The second electron miniband of a CdZnSe/ZnSe superlattice with six layers in 18.5 nm

At zero in-plane momentum, an electron's envelope u(z) has H = −(d/dz) p (d/dz) + V, with p = (38.1/m) meV nm² for a relative mass m. These model layers repeat without end:

layer | material | d (nm) | V (meV) | m
1 | ZnSe | 2 | 250 | 0.16
2 | Cd0.3Zn0.7Se | 3.5 | 0 | 0.14
3 | ZnSe | 2 | 250 | 0.16
4 | Cd0.15Zn0.85Se | 5 | 120 | 0.15
5 | ZnSe | 1 | 250 | 0.16
6 | Cd0.3Zn0.7Se | 5 | 0 | 0.14

Enclose miniband 2 for all Bloch vectors, in meV.

All bounds are rounded outwards (lower ones down, upper ones up). Widths, gaps and percentages come from the printed bounds.

A free (Neumann) cut lets u jump, so it can only lower the levels. A hard (Dirichlet) one forces u = 0, and can only raise them. Neither leaves any dependence on the Bloch vector. Cutting all six interfaces leaves boxes with levels V + p(jπ/d)², from j = 0 if free and j = 1 if hard. Here p ≈ 238.1, 272.14, 238.1, 254.0, 238.1, 272.14 and pπ²/d² ≈ 587.5, 219.3, 587.5, 100.3, 2350, 107.4. Rounded outwards, the free levels start 0, 0, 107 and the hard ones 108, 220, 221.

Cutting through the middles of layers 1, 3 and 5 leaves three wells.

between layers | lowest free levels ≥ | lowest hard levels ≤
1 and 3 | 63.80, 235.35 | 98.37, 390.68
3 and 5 | 142.58 | 180.85
5 and 1 | 36.12, 153.82 | 65.84, 263.13

Sorted, these put miniband 2 in [63.80, 98.37] and miniband 3 above 142.58, which proves a gap between them.

Each level is certified by a count. A layer's solution with end values u and w gives ⟨H − E⟩ = a(u² + w²) − 2buw, where q = √(|E − V|/p), a = pq cot qd and b = pq/sin qd (hyperbolic if E < V). Adding these forms gives an exact Schur complement, a cyclic matrix in which neighbouring interfaces couple by −b (the last by +b if u is antiperiodic). So the levels below E number Σ ⌊qd/π⌋, over layers with E > V, plus that matrix's negative pivots (Wittrick–Williams).

By Floquet theory the bottom of miniband 2 is the second antiperiodic level. At E = 79.02, with p and q unrounded in the later columns:

layer | E − V | q | qd | a | b
1 | −170.98 | 0.8474 | 1.695 | 215.8645 | 76.6998
2 | 79.02 | 0.5389 | 1.886 | −47.8147 | 154.2432
3 | −170.98 | 0.8474 | 1.695 | 215.8645 | 76.6998
4 | −40.98 | 0.4017 | 2.008 | 105.7669 | 27.8877
5 | −170.98 | 0.8474 | 0.847 | 292.5642 | 211.8471
6 | 79.02 | 0.5389 | 2.694 | −305.6596 | 339.0170

From the interface before layer 1, the diagonal is −89.7951, 168.0498, 168.0498, 321.6314, 398.3311, −13.0954 and the corner entry 339.0170. These rounded entries have pivots −89.8, 234, 66.2, 233, 395, 0.45, of the same signs as the exact ones, so the count is 0 + 1 = 1 and the bottom is above 79.02.

The top of miniband 2 is the second periodic level. At E = 79.41:

layer | E − V | q | qd | a | b
1 | −170.59 | 0.8464 | 1.693 | 215.675 | 76.771
2 | 79.41 | 0.5402 | 1.891 | −48.690 | 154.860
3 | −170.59 | 0.8464 | 1.693 | 215.675 | 76.771
4 | −40.59 | 0.3998 | 1.999 | 105.336 | 28.032
5 | −170.59 | 0.8464 | 0.846 | 292.445 | 211.902
6 | 79.41 | 0.5402 | 2.701 | −311.704 | 344.630

From the interface before layer 1, the diagonal is −96.029, 166.985, 166.985, 321.011, 397.781, −19.259 and the corner entry −344.630. These rounded entries have pivots −96.0, 228, 62.0, 226, 394, −0.46, of the same signs as the exact ones, so the count is 0 + 2 = 2 and the top is below 79.41.

Bisecting on the same count gives the levels for each choice of cut:

cut at | bottom ≥ | top ≤ | excess over the last row's width | time
every interface | 0 | 220 | 5.7×10⁴% | –
every barrier | 63.80 | 98.37 | 8856% | 0.4 s
middle of layer 1 only | 70.4 | 87.0 | 4201% | 0.1 s on average
middle of layer 2 only | 77.9 | 152.2 | 1.9×10⁴% | –
middle of layer 3 only | 71.8 | 88.2 | 4149% | –
middle of layer 4 only | 78.983 | 79.445 | 20% | –
middle of layer 5 only | 78.48 | 80.70 | 475% | –
middle of layer 6 only | 48.5 | 146.7 | 2.5×10⁴% | –
no cut | 79.022 | 79.408 | – | 73 ms

The free cut in layer 1 loses about 8.6 at the bottom. Adding γu² just after it and subtracting γu² just before it changes nothing in the uncut crystal, but makes the bound 76.347 at γ = 120, 78.959 at γ = 240 and 59.486 at γ = 470 meV nm. These γ are chosen from the uncut crystal's edge state, as about half, once and twice its p(du/dz)/u ≈ 237 there.

With no cut, the bottom is also at most 79.023 and the top at least 79.407, so the width lies in [0.384, 0.386]. Miniband 1 ends in [48.541, 48.542], so the gap below lies in [30.480, 30.482]. Miniband 3 starts in [152.113, 152.114], so the gap above lies in [72.705, 72.707].